Raising a lower bound with batches of operators: 6 electrons in 6 orbitals of maleimide with its N–H10 bond stretched to 1.20 Å

Maleimide (C₄H₃NO₂, SMILES O=C1C=CC(=O)N1, with its heavy atoms numbered from the left), with its N–H10 bond stretched from 1.01 to 1.20 Å. Bond lengths in Å: C2–N 1.38. We keep 6 electrons in 6 atom-centred combinations of RHF/6-31G orbitals, and freeze the other 44. They are 1 = sp(C2→N), 2 = sp(N→C2), 3 = sp(N→H10), 4 = s(H10), 5 = p(O1), 6 = p(C2).

Let a_p and b_p remove an up and a down electron from orbital p, and E_pq = a_p†a_q + b_p†b_q. Then H = Σ h_pq E_pq + ½ Σ (pq|rs) (E_pq E_rs − δ_qr E_ps) is defined by these rounded integrals, with h_pq = h_qp and (pq|rs) = (qp|rs) = (rs|pq). Any others are set to zero. That can drop small repulsion integrals. With that and the rounding, this H is only a model of the active space. Energies are in millihartree.
h11 = −2540, h22 = −2993, h33 = −2896, h44 = −1947, h55 = −2081, h66 = −2247, h12 = −566, h13 = −52, h14 = −38, h23 = −194, h24 = −53, h34 = −315, h56 = −138
(11|11) = 813, (11|22) = 543, (11|33) = 395, (11|44) = 252, (11|55) = 363, (11|66) = 614, (22|22) = 948, (22|33) = 717, (22|44) = 357, (22|55) = 266, (22|66) = 418, (33|33) = 907, (33|44) = 478, (33|55) = 226, (33|66) = 338, (44|44) = 759, (44|55) = 188, (44|66) = 227, (55|55) = 791, (55|66) = 361, (66|66) = 611
(12|12) = 16, (13|13) = 8, (15|15) = 2, (16|16) = 60, (23|23) = 64, (24|24) = 6, (25|25) = 2, (26|26) = 4, (34|34) = 13, (35|35) = 2, (36|36) = 8, (56|56) = 5
(11|12) = 26, (11|13) = −34, (11|14) = −12, (11|23) = 13, (11|24) = 16, (11|34) = −6, (11|56) = −11, (22|12) = 16, (22|13) = 5, (22|14) = −5, (22|23) = 18, (22|24) = 31, (22|34) = −28, (22|56) = −20, (33|12) = −11, (33|13) = 34, (33|14) = −2, (33|23) = 19, (33|24) = 8, (33|34) = −9, (33|56) = −19, (44|13) = 18, (44|14) = −3, (44|23) = 10, (44|24) = −16, (44|34) = 14, (44|56) = −6, (55|12) = −13, (55|13) = −7, (55|23) = 13, (55|24) = 3, (55|56) = −6, (66|13) = −23, (66|14) = −8, (66|23) = 9, (66|24) = 11, (66|34) = −4, (66|56) = −4
(12|13) = −4, (12|23) = 4, (13|23) = −4, (15|16) = −3, (16|25) = 2, (16|26) = −2, (16|36) = −6, (16|46) = −2, (23|24) = −7, (23|34) = 2, (24|34) = −3, (25|26) = −2, (25|36) = −2, (26|36) = 2, (35|36) = −3

E₀ is the lowest energy of this finite-basis H for 6 electrons with total spin 0. ⟨H⟩ is linear in the moments γ_pq = ⟨E_pq⟩ and Γ(pq|rs) = ⟨E_pq E_rs⟩ − δ_qr γ_ps, the spin-free one- and two-electron reduced density matrices (RDMs). As H is real, we can take the state to be real, with γ_pq = γ_qp and Γ(pq|rs) = Γ(rs|pq) = Γ(qp|sr). Minimizing ⟨H⟩ over all values of the moments that meet a chosen set of necessary conditions is a semidefinite program, and gives a lower bound (the variational 2-RDM method, or bootstrap).

Our operators are the excitations E_pq, the triplet excitations M_pq = √6 b_p†a_q, the singlet pairs S_pq = b_q a_p + b_p a_q, the triplet pairs T_pq = √6 a_q a_p, the hole pairs S† and T†, and c_p = √2 a_p and c†. The square roots only clear fractions. Averaging a state over all directions of its spin leaves γ and Γ unchanged, so we always do so, for trial states too. Then γ and Γ determine the averages of our operators' products.

The N-representability conditions that we impose are:
- Sum rules, two for the number of electrons and one for the total spin: Σ γ_pp = 6, Σ_r Γ(pq|rr) = 5γ_pq and Σ_r Γ(pr|rq) = −γ_pq.
- Box bounds: 0 ≤ γ_pp ≤ 2, 0 ≤ Γ(pp|qq) ≤ 4, and any other γ is within ±1 and Γ within ±2.
- ⟨A†A⟩ ≥ 0 for each single operator A above.
- The square O†O has ⟨O†O⟩ ≥ 0 for every real combination O of the operators in a chosen basis, so that their moment matrix ⟨A†B⟩ is positive semidefinite. It has a block for each type of operator, and the constant 1 counts as type E. Complete blocks give the P (S, T), Q (S†, T†) and G (E, M) conditions.

This H is small enough to diagonalize, so we do that first. To make a trial state, we take the main kets of the exact lowest state, and optimize and round their amplitudes. This trial state, which we don't normalize, gives an upper bound. In its kets, pq creates the singlet pair a_p†b_q† + a_q†b_p†, and pp creates a_p†b_p†.
ψ = 50|12 33 55⟩ + 48|22 33 55⟩ + 44|22 34 55⟩ + 43|12 34 55⟩ + 42|12 33 56⟩ + 42|22 33 56⟩ + 41|22 34 56⟩ + 40|11 33 55⟩ + 39|12 34 56⟩ + 32|11 33 56⟩ + 31|11 34 55⟩ + 26|11 34 56⟩ + 25|22 44 55⟩ + 25|22 44 56⟩ + 22|12 44 55⟩ + 21|12 44 56⟩ + 18|22 33 66⟩ + 18|22 34 66⟩ + 17|12 33 66⟩ + 16|12 34 66⟩ + 14|11 44 55⟩ + 13|11 44 56⟩ + 12|11 33 66⟩ + 11|22 44 66⟩ + 10|11 34 66⟩ + 9|12 44 66⟩ + 5|11 44 66⟩ − 3|14 33 55⟩ − 3|14 33 56⟩ − 3|24 33 55⟩ − 3|24 33 56⟩ + |16 25 34⟩ − |24 33 66⟩
Its energy is U ≈ −10898.492, and its correlation energy, counted from the determinant of its most occupied natural orbitals, is 59. The orbitals hold 0.84, 1.16, 1.27, 0.73, 1.32 and 0.68 electrons. By the gap we mean U minus the lower bound, and by a gain or loss a rise or fall of the lower bound. We also solve with complete blocks beforehand, and use that bound and E₀ to judge our progress and decide when to stop.

We start with these operators in the basis:
Complete blocks: E, M
The bound is then −10912.55.

For a large molecule, one solve for each operator is too slow, so here we add batches of up to 7. A candidate is an operator or small group that would give its block a negative eigenvalue at the minimizer, and its square is that of the lowest eigenvector. In each round we shortlist up to 80 candidates, by cheap estimates that use ψ. Choices are made before rounding, and ties or very near ties are broken arbitrarily. Gains, losses and computed bounds follow from the rounded gaps, so a very small gain or loss shows as zero. Moments, matrix entries, weights and other diagnostics are each rounded from unrounded values, so they can disagree in the last digits, or show as zero when small. Numbers are computed in floating point unless they are called proved. Proved bounds are rounded outwards, and the windows between them come from the printed numbers, as do percentages. By the minimizer we mean the optimal moments, taken near their analytic centre if they aren't unique.

If a square averages to −v at the minimizer, forcing it up to zero should raise the bound by about kv²/2, where k is its stiffness. A new operator often gains more than that, since it allows other squares too. One extra solve gives the stiffness of every square: 1/k = gᵀ(∇²Φ)⁻¹g, where g is the gradient of that average with respect to the independent moments, and Φ = −μ Σ log det is the interior-point solver's barrier, summed over the blocks and scalar inequalities, at the central path's point with μ = gap/200.

Candidates can overlap, if they push the minimizer the same way. With C_ij = g_iᵀ(∇²Φ)⁻¹g_j, the overlap of two is C_ij/√(C_ii C_jj), and a batch's joint estimate is the maximum of w·v − wᵀCw/2 over weights w ≥ 0. We fill batches in several ways: by violation per operator, by estimate per operator, by whatever adds most to the joint estimate per operator, and by estimate within each of the two most promising blocks, if that gives a full batch that is new. To offset the factors √6, we divide the violations in blocks M, T and T† by 3 before comparing them. We then solve again for each batch and keep the best. The gains of single candidates and pairs are shown only for comparison, and the pairs are mostly those with the lowest and highest overlaps.

The dual solution is a certificate: it writes ⟨H⟩ as the bound plus nonnegative terms, such as weighted squares. A term's slack is its value in ψ, so the slacks add up to the gap and show where the bound, or ψ, falls short. In a tight certificate, an operator's square can therefore have a large weight only if the operator nearly annihilates ψ. A certificate's split into squares isn't unique, so squares that we quote in different places can come from different splits.

Round 1. The gap is 14.06.
Slack in each block or other part of the certificate, leaving out any that rounds to zero: E 7.9, M 6.2.
Terms with most slack, taking at most one from each block: the square of E32 + 0.69 E23 − 0.57 E44 − 0.55 E31 + … with weight 60 has 2.0; the square of M26 + 0.65 M16 + 0.55 M51 − 0.48 M62 + … with weight 17 has 1.9.
The candidates in any of the batches:
add | lowest eigenvector of the enlarged matrix | eigenvalue −v | eigenvector's square in ψ | k | kv²/2 | gain
S11, S44, S56, S66 | 0.8 S66 + 0.4 S44 + 0.3 S11 − 0.3 S56 | −0.13 | 0.11 | 140 | 1.2 | 2.97
S33†, S34†, S55† | 0.8 S33† + 0.5 S55† + 0.4 S34† | −0.075 | 0.049 | 150 | 0.42 | 0.67
Some pairs of them:
one | other | overlap | gain from both
S11, S44, S56, S66 | S33†, S34†, S55† | 0.50 | 3.01
The batches:
filled by | candidates | sum of estimates | joint estimate | gain
most violated | S11, S44, S56, S66; S33†, S34†, S55† | 1.62 | 1.2 | 3.01
highest estimates | S11, S44, S56, S66; S33†, S34†, S55† | 1.62 | 1.2 | 3.01
best joint estimate | S11, S44, S56, S66; S33†, S34†, S55† | 1.62 | 1.2 | 3.01
We keep S11, S44, S56, S66, S33†, S34† and S55†. To see why S66 and S56 go together, note that S66|12 34 66⟩ = S56|12 34 56⟩. These kets have amplitudes 16 and 39 in ψ, so they cancel in S66 − 0.41 S56. Its square averages to 0.0006 in ψ, against 0.20 for S66 alone. The new certificate has S56 in the square of S66 − 0.42 S56 + 0.13 S11 + 0.03 S44, with weight 94.

Round 2. The gap is 11.05.
The off-diagonal moments that lower the minimizer's energy most, relative to ψ, are Γ(23|23) = −0.07 (0.00 in ψ; coefficient 64 in ⟨H⟩, counting every term with this moment), γ23 = 0.032 (0.023 in ψ; coefficient −388 in ⟨H⟩), Γ(16|16) = −0.04 (0.00 in ψ; coefficient 60 in ⟨H⟩) and Γ(16|61) = −0.314 (−0.285 in ψ; coefficient 60 in ⟨H⟩).
The candidates in any of the batches:
add | eigenvector | −v | in ψ | k | kv²/2 | gain
S12 | 0.7 S11 + 0.5 S66 − 0.5 S12 + 0.2 S44 + … | −0.037 | 0.021 | 1100 | 0.75 | 1.30
S13 | 0.9 S66 − 0.4 S56 + 0.1 S11 − 0.1 S13 + … | −0.0055 | 0.014 | 2300 | 0.03 | 0.08
S23 | 0.9 S66 − 0.4 S56 + 0.1 S11 − 0.07 S23 + … | −0.0038 | 0.012 | 3100 | 0.02 | 0.05
S24 | 0.9 S66 − 0.4 S56 − 0.1 S24 + 0.1 S11 + … | −0.0052 | 0.013 | 2200 | 0.03 | 0.07
S33 | 0.7 S66 − 0.6 S44 + 0.3 S33 − 0.2 S56 + … | −0.033 | 0.0063 | 610 | 0.33 | 0.24
S34 | 0.7 S44 − 0.5 S66 − 0.4 S34 + 0.1 S56 + … | −0.054 | 0.015 | 190 | 0.28 | 1.48
S55 | 0.7 S56 − 0.5 S66 − 0.4 S55 − 0.1 S11 + … | −0.0026 | 0.012 | 5800 | 0.02 | 0.10
S11† | 0.9 S33† + 0.5 S34† + 0.1 S55† + 0.1 S11† | −0.019 | 0.025 | 2800 | 0.51 | 0.89
S12† | 0.9 S33† + 0.5 S34† + 0.1 S55† − 0.1 S12† | −0.011 | 0.016 | 4200 | 0.25 | 0.46
S12†, S22† | 0.7 S33† + 0.6 S22† + 0.3 S12† + 0.3 S34† + … | −0.052 | 0.021 | 1600 | 2.2 | 2.22
S22† | 0.8 S33† + 0.5 S34† + 0.2 S22† + 0.2 S55† | −0.028 | 0.034 | 2000 | 0.78 | 1.27
S24† | 0.9 S33† + 0.5 S34† + 0.1 S55† − 0.006 S24† | −0.000018 | 0.0038 | 8400 | <0.01 | 0.00
S44† | 0.7 S34† + 0.6 S33† + 0.3 S44† + 0.1 S55† | −0.0024 | 0.0025 | 5500 | 0.02 | 0.03
S56† | 0.7 S55† − 0.5 S33† + 0.4 S56† − 0.2 S34† | −0.027 | 0.012 | 190 | 0.07 | 0.16
S66† | 0.7 S55† − 0.6 S33† − 0.3 S66† − 0.3 S34† | −0.0087 | 0.0058 | 280 | 0.01 | 0.03
T12, T56 | 0.8 T12 − 0.6 T56 | −0.0041 | 0.00019 | 2300 | 0.02 | 0.02
Some pairs of them:
one | other | overlap | gain from both
S11† | S12† | 0.93 | 1.39
S11† | S22† | 0.94 | 1.35
S12† | S66† | −0.54 | 0.76
S22† | S66† | −0.47 | 1.61
The batches:
filled by | candidates | sum of estimates | joint estimate | gain
most violated | S34; S12; S33; S22†; S56†; S11†; S12† | 2.97 | 1.7 | 3.62
highest estimates | S12†, S22†; S12; S11†; S33; S34; S56† | 4.14 | 3.0 | 3.62
best joint estimate | S12†, S22†; S12; S56†; T12, T56; S33 | 3.37 | 3.3 | 3.28
block S† only | S12†, S22†; S11†; S56†; S44†; S66†; S24† | 2.81 | 2.5 | 3.85
block S only | S12; S33; S34; S13; S24; S23; S55 | 1.46 | 1.3 | 3.05
We keep S11†, S12†, S22†, S24†, S44†, S56† and S66†. The operator S66† + 1.4 S56† puts an electron into the bonding combination of p(C2) and p(O1), φ6 + 1.4φ5 (where φ_p is orbital p), which already holds 1.95 electrons. So its square averages to only 0.088 in ψ, against 1.5 for S66† alone. The new certificate has S66† in the square of S55† + 0.91 S56† + 0.45 S66† + 0.2 S22† + …, with weight 41, and its cross terms with S66† supply −67 of the coefficient −276 of γ56 in ⟨H⟩.

Round 3. The gap is 7.20.
Terms with most slack: the square of E44 + 0.74 E33 − 0.44 E11 − 1 + … with weight 255 has 1.1; the square of S33† + 0.87 S34† + 0.83 S12† + 0.83 S22† + … with weight 32 has 0.6.
Off the diagonal, the energy is lowered most by γ23 = 0.030 (0.023 in ψ; coefficient −388 in ⟨H⟩), Γ(16|61) = −0.32 (−0.29 in ψ; coefficient 60 in ⟨H⟩), Γ(23|23) = −0.023 (0.000 in ψ; coefficient 64 in ⟨H⟩) and Γ(23|32) = −0.742 (−0.719 in ψ; coefficient 64 in ⟨H⟩).
The candidates in any of the batches:
add | eigenvector | −v | in ψ | k | kv²/2 | gain
S12 | 0.6 S11 + 0.6 S66 − 0.4 S12 − 0.2 S56 + … | −0.019 | 0.0053 | 1600 | 0.29 | 0.40
S13 | 0.9 S66 − 0.4 S56 + 0.08 S11 − 0.06 S13 + … | −0.0018 | 0.0055 | 6900 | 0.01 | 0.03
S22 | 0.7 S66 + 0.6 S11 − 0.3 S22 − 0.3 S56 + … | −0.0057 | 0.0051 | 4200 | 0.07 | 0.15
S23 | 0.9 S66 − 0.4 S56 + 0.08 S11 − 0.05 S23 + … | −0.0016 | 0.0054 | 6300 | 0.01 | 0.02
S24 | 0.9 S66 − 0.4 S56 + 0.07 S11 − 0.06 S24 + … | −0.0016 | 0.0052 | 6900 | 0.01 | 0.02
S33 | 0.8 S66 − 0.5 S44 − 0.3 S56 + 0.3 S33 + … | −0.0086 | 0.0035 | 560 | 0.02 | 0.03
S34 | 0.9 S44 − 0.5 S34 + 0.1 S66 + 0.09 S11 + … | −0.0019 | 0.0065 | 3900 | 0.01 | 0.03
S55 | 0.7 S56 − 0.7 S66 − 0.4 S55 − 0.08 S11 + … | −0.00065 | 0.0040 | 37000 | 0.01 | 0.02
S14† | 0.6 S55† + 0.5 S56† − 0.4 S24† − 0.4 S14† + … | −0.0061 | 0.0054 | 570 | 0.01 | 0.02
S23† | 0.7 S55† + 0.4 S56† − 0.4 S23† − 0.3 S24† + … | −0.0043 | 0.0051 | 760 | 0.01 | 0.02
T12, T56 | 0.7 T12 − 0.7 T56 | −0.0055 | 0.00019 | 4600 | 0.07 | 0.05
T12†, T13†, T56† | 0.8 T56† − 0.6 T12† − 0.05 T13† | −0.0049 | 0.0010 | 5500 | 0.07 | 0.07
Some pairs of them:
one | other | overlap | gain from both
S13 | S24 | 0.91 | 0.03
S23 | T12†, T13†, T56† | −0.03 | 0.09
S33 | S34 | −0.55 | 0.15
T12, T56 | T12†, T13†, T56† | 0.92 | 0.07
The batches:
filled by | candidates | sum of estimates | joint estimate | gain
most violated | S12; S33; S14†; S22; S23†; S34; S13 | 0.42 | 0.40 | 1.17
highest estimates | S12; S22; T12, T56; T12†, T13†, T56† | 0.50 | 0.59 | 0.65
best joint estimate | S12; T12, T56; S33; S14†; S34; S23† | 0.41 | 0.71 | 1.10
block S only | S12; S22; S33; S13; S24; S55; S23 | 0.42 | 0.37 | 0.64
We keep S12, S13, S22, S33, S34, S14† and S23†. The operator S33 − 1.3 S34 takes an electron from the antibonding combination of sp(N→H10) and s(H10), φ3 − 1.3φ4, which holds only 0.03 electrons. So its square averages to only 0.056 in ψ, against 1.4 for S33 alone. The new certificate has S33 in the square of S22 − 0.9 S34 + 0.84 S33 + 0.07 S66 + …, with weight 21, and its cross terms with S33 supply 5.3 of the coefficient 8 of Γ(36|36) in ⟨H⟩.

With 21 operators added, the bound is −10904.52 and the gap is 6.03. We stop here, because little is left to gain in this way.

To judge what completing one block would gain, we can add up kv²/2 over the negative eigenvectors that it would have at the last minimizer:
block | lowest eigenvalue | Σ kv²/2 | gain
S | −0.011 | 0.03 | 0.08
S† | −0.0020 | 0.01 | 0.01
T | −0.013 | 0.07 | 0.44
T† | −0.011 | 0.05 | 0.42
Completing every block, which gives all of P, Q and G, would leave a gap of 5.42. Adding the T1 and T2 conditions as well, ⟨O†O + OO†⟩ ≥ 0 for every cubic O, would leave 2.337.

The sum-of-squares certificate for the conditions that we chose, rounded to rational numbers and verified in exact arithmetic, proves E₀ ≥ −10904.53. These are some of its main squares:
weight | operator | slack
807 | E22 + 0.64 E33 + 0.53 E11 − 2.96 + … | 0.3
542 | E44 + 0.5 E33 + 0.26 E34 − 1.85 + … | 0.8
363 | E11 + 0.5 E21 + 0.44 E66 − 1.37 + … | 0.3
257 | E33 − 0.52 E34 + 0.28 E43 − 1.18 + … | 0.5
127 | M33 + 0.69 M44 + 0.56 M66 + 0.55 M55 + … | 0.2
97 | M22 − 0.7 M21 + 0.49 M12 + 0.2 M66 + … | 0.6
The sum E11 + E22 counts the electrons in sp(C2→N) and sp(N→C2) together, and that number fluctuates much less than its parts: its variance is 0.0017 in ψ, against 0.42 for E22 alone.

With the trial state, we have proved −10904.53 ≤ E₀ ≤ −10898.49, a window of 6.04, or 10% of ψ's correlation energy. Our earlier diagonalization gave E₀ ≈ −10900.79, so the lower bound is off by 3.74 and the upper by 2.30.